A lower bound from overlapping impurity models for a C₁₂H₁₂ non-Kekulé diradical with one square in the Hubbard model

The molecule is C₁₂H₁₂, with the SMILES [CH2]C=C(C=C)C1=CC=C1C([CH2])=C. Its 12 carbons, numbered in that order, have one π orbital each, and the 12 bonds are 1–2–3–4–5, 6–7–8–9–10–11, 3–6, 6–9 and 10–12. The Hamiltonian is H = −t Σ hᵢⱼ + U Σ nᵢ↑nᵢ↓, where hᵢⱼ = Σσ (c†ᵢσ cⱼσ + h.c.) hops along a bond. Here t = 1 and U = 3, so energies are in units of t.

We bound E₀, the lowest energy of this finite lattice model with 12 π electrons, by writing H as small impurity models plus free electrons.

Bounds are rounded outwards (lower ones down, upper ones up). Gaps and their percentages come from the printed numbers.

The Hückel levels are ±2.397, ±1.797, ±1.372, ±1, ±0.378 and 0 (twice), so 12 free electrons leave an open shell, with two in the two orbitals at 0. The best determinant found, with Sᶻ = 1, gives −6.755 and a Lanczos vector of spin 1 over 853,776 determinants gives E₀ ≤ −7.719. The difference, 0.964, serves as the correlation energy.

Let P be the spin-summed density matrix of free electrons at a temperature τ. For τ = 0.7, the best of seven tried for single atoms, the chemical potential is 0.00 and the occupations, each rounded from its full value, are 1.94, 1.86, 1.75, 1.61, 1.26, 1.00 (×2), 0.74, 0.39, 0.25, 0.14 and 0.06. In P, atom i is tied to just one other orbital, its bath fᵢ ∝ Σ Pᵢⱼcⱼ over j ≠ i. Since 3n↑n↓ = 1.5(n − 1)² + 1.5(n − 1), we take from H, for each atom, the two-orbital piece 1.5(nᵢ − 1)² − vΣσ(c†ᵢσfᵢσ + h.c.), with fᵢ normalized. What remains has no interaction, and the lowest energies of all the parts add up to a lower bound, although the fᵢ overlap. A piece's lowest energy is 0.75 − √(0.5625 + 4v²). Below, fᵢ is row i of 100P, rounded and without its smallest entries, for the first of the equivalent atoms; v is tuned; and the slack is the piece's mean in the symmetry-averaged trial state less its bound.

atoms | fᵢ ∝ | v | energy ≥ | slack
1, 5 | 56c₂ − 6c₄ − 5c₆ | 0.4 | −0.3466 | 0.052
2, 4 | 56c₁ + 45c₃ − 6c₅ − 4c₇ − 3c₉ | 0.65 | −0.7509 | 0.077
3 | 45c₂ + 45c₄ + 43c₆ − 9c₈ − 3c₁₀ | 0.63 | −0.7164 | 0.151
6 | 43c₃ + 42c₇ + 38c₉ − 5c₁ − 5c₅ − 4c₁₁ − 4c₁₂ | 0.56 | −0.5980 | 0.156
7 | 47c₈ + 42c₆ − 8c₁₀ − 4c₂ − 4c₄ | 0.4 | −0.3466 | 0.145
8 | 47c₇ + 42c₉ − 9c₃ − 4c₁₁ − 4c₁₂ | 0.47 | −0.4526 | 0.129
9 | 42c₈ + 41c₁₀ + 38c₆ − 3c₂ − 3c₄ | 0.45 | −0.4216 | 0.183
10 | 50c₁₁ + 50c₁₂ + 41c₉ − 8c₇ − 3c₃ | 1.11 | −1.5933 | 0.137
11, 12 | 50c₁₀ − 4c₆ − 4c₈ | 0.3 | −0.2105 | 0.110

The 12 pieces add up to at least −6.7445. H's one-body matrix less theirs has eigenvalues e = ±0.966, ±0.333, ±0.005, ±0.004, ±0.001 and 0 (twice), and the remainder is Σ e(n − 1) over those orbitals. With 12 electrons Σ e(n − 1) is at least −2.618, so E₀ ≥ −2.618 − 6.7445 = −9.3625. The 12 pieces' slacks add up to 1.379, which is 84% of the 1.6435 between this and the upper bound.

With P unrounded, τ sets how far the baths reach. A piece can also be a bond with its baths (orthogonalized to it and each other), any one-body terms and tuned shares of U. Each bound is found and verified in about 0.4 s for atoms and 1.7 s for bonds, and gaps are shares of the correlation energy.

τ | neighbours' share of Σ Pᵢⱼ², i ≠ j | E₀ ≥ from 12 atoms | gap | E₀ ≥ from 12 bonds | gap
0.1 | 88% | −9.999 | 237% | −8.499 | 81%
0.2 | 92% | −9.762 | 212% | −8.432 | 74%
0.3 | 94% | −9.549 | 190% | −8.384 | 69%
0.5 | 97% | −9.367 | 171% | −8.315 | 62%
0.7 | 98% | −9.359 | 170% | −8.257 | 56%
1 | 99% | −9.432 | 178% | −8.217 | 52%
2 | 99.9% | −9.599 | 195% | −8.294 | 60%

At τ = 1, the 16 connected triples with their baths (up to six orbitals, 56 s) give E₀ ≥ −7.976, a gap of 27%. Without baths, the bounds and gaps are −13.889 (640%) for atoms, −11.558 (398%) for bonds, −9.718 (207%) for triples and −8.555 (87%) for connected sets of four. At best, −7.976 ≤ E₀ ≤ −7.719. At other U, the best of those temperatures give:

U | best determinant | E₀ ≤ | τ | E₀ ≥ from atoms | gap | τ | E₀ ≥ from bonds | gap
0.5 | −12.524 | −12.576 | 0.1 | −12.866 | 558% | 0.1 | −12.668 | 177%
1 | −11.173 | −11.379 | 0.2 | −12.020 | 311% | 0.5 | −11.590 | 102%
2 | −8.650 | −9.330 | 0.5 | −10.582 | 184% | 1 | −9.737 | 60%
4 | −5.429 | −6.485 | 1 | −8.315 | 173% | 1 | −7.028 | 51%
8 | −2.923 | −3.789 | 2 | −5.394 | 185% | 2 | −4.219 | 50%